Stability against breakup of charges (−2, −3, +3, +2) of masses (10, 10, 5, 1) in a plane

Four point charges move in a continuous plane, with H = Σ pᵢ²/2mᵢ + Σᵢ<ⱼ qᵢqⱼ/rᵢⱼ and ħ = 1. Particles 1 to 4 have charges −2, −3, +3, +2 and masses 10, 10, 5, 1. E is the bottom of the spectrum, at zero total momentum. Labels such as 13 name groups of particles. Is there a bound state, and by how much?

All bounds are rounded outwards (lower ones down, upper ones up), with T and the required −V rounded up. Percentages come from the printed numbers and, except the first trial function's, are rounded down.

By the HVZ theorem the continuum starts at the lowest breakup into two fragments. A trial energy proves binding only against lower bounds on those. A fragment with no attraction counts as 0, and a pair with attraction −g/r and ν = 1/mᵢ + 1/mⱼ has −2g²/ν. Triples are bounded below by a verified local energy (Barta) or by their pairs. Upper bounds come from Gaussians or from their own breakups. Rounded outwards:
13: g = 6, ν = 0.3, energy −240
14: g = 4, ν = 1.1, energy [−29.10, −29.09]
23: g = 9, ν = 0.3, energy −540
24: g = 6, ν = 1.1, energy [−65.46, −65.45]
123: [−547.33, −543.80], at least 0.70% below its pair 23
124: [−65.57, −65.45], not shown to be below its pair 24
134: [−240.41, −240.00], not shown to be below its pair 13
234: [−540.95, −540.00], not shown to be below its pair 23

The breakups are:
fragments | their charges | energy
14 + 23 | 0, 0 | [−569.10, −569.09]
123 + 4 | −2, +2 | [−547.33, −543.80]
234 + 1 | +2, −2 | [−540.95, −540.00]
13 + 24 | +1, −1 | [−305.46, −305.45]
134 + 2 | +3, −3 | [−240.41, −240.00]
124 + 3 | −3, +3 | [−65.57, −65.45]
12 + 34 | −5, +5 | 0
The lowest is 14 + 23.

A first trial function is exp(−Σ aᵢⱼrᵢⱼ²), with a₁₃ = 4.2, a₁₄ = 20, a₂₃ = 1400, a₂₄ = 0.52 and the rest zero. Its kinetic energy is Σaν ≈ (4.2 × 0.3 + 20 × 1.1 + 1400 × 0.3 + 0.52 × 1.1) ≈ 444. Each ⟨1/r⟩ is √(2π/Ω), where Ω is the pair's resistance in a network of conductances aᵢⱼ: Ω₁₂ = 0.2130, Ω₁₃ = 0.2125, Ω₁₄ = 0.04887, Ω₂₃ = 7.141×10⁻⁴, Ω₂₄ = 0.2511, Ω₃₄ = 0.2506. The potential energy is 6 × 5.431 − 6 × 5.438 − 4 × 11.34 − 9 × 93.80 − 6 × 5.002 + 6 × 5.007 ≈ −890. The total, about −446, is 22% short of −569.10.

Sums of such Gaussians, with every aᵢⱼ locally optimized as a random search adds terms, under a growing cap on their widths, give in ball arithmetic the upper bounds U. Margins are relative, and rounded down.
Gaussians | U | margin below −569.10 | seconds
1 | −446 | −21.7% | 0.05
3 | −555 | −2.48% | 0.2
8 | −566 | −0.545% | 0.4
20 | −568.94 | −0.0282% | 1
60 | −574.17 | 0.890% | 2.6
200 | −574.49 | 0.947% | 12

U first passes −569.10 with 60 Gaussians. The system is bound, by at least 5.39. A separate splitting of H into triples gives E ≥ −594.0, so the binding energy is at most 25.0.

In the last trial state (⟨1/r⟩ is rounded so as to raise the energy, and ⟨r⟩ is uncertified):
pairs | qᵢqⱼ | ⟨1/r⟩ | ⟨r⟩ | ⟨r⟩ of the pair alone
12 | +6 | 21.270 | 0.0871 | –
13 | −6 | 27.916 | 0.0856 | 0.0250
14 | −4 | 14.826 | 0.133 | 0.138
23 | −9 | 116.27 | 0.0175 | 0.0167
24 | −6 | 11.855 | 0.156 | 0.0917
34 | +6 | 11.305 | 0.156 | –
Its potential energy is thus V ≤ −1148.9, and its kinetic energy is found to be T ≤ 152.20/m₁ + 1735.5/m₂ + 1782.9/m₃ + 29.164/m₄. For other masses the same state, best dilated, gives E ≤ −V²/(4T). That proves binding if it's below each breakup whose fragments don't have opposite charges, since a 1/r tail binds any that do. For example:
change | T | E ≤ | those breakups ≥ | verdict
m₁ × 0.8 | 578.32 | −570.6 | −568.5 (14 + 23) | bound
m₁ × 1.25 | 571.47 | −577.4 | −569.7 (14 + 23) | bound
m₂ × 0.8 | 617.91 | −534.0 | −527.6 (14 + 23) | bound
m₂ × 1.25 | 539.81 | −611.3 | −607.7 (14 + 23) | bound
m₃ × 0.8 | 663.66 | −497.2 | −492.0 (14 + 23) | bound
m₃ × 1.25 | 503.20 | −655.7 | −652.2 (14 + 23) | bound
m₄ × 0.8 | 581.81 | −567.1 | −563.8 (14 + 23) | bound
m₄ × 1.25 | 568.69 | −580.2 | −575.6 (14 + 23) | bound
At the original masses it's enough that −V ≥ 1143.7 > √(4 × 574.52 × 569.10). The repulsions add up to at most 195.5 and can only raise thresholds, so they could all be 2.6% stronger.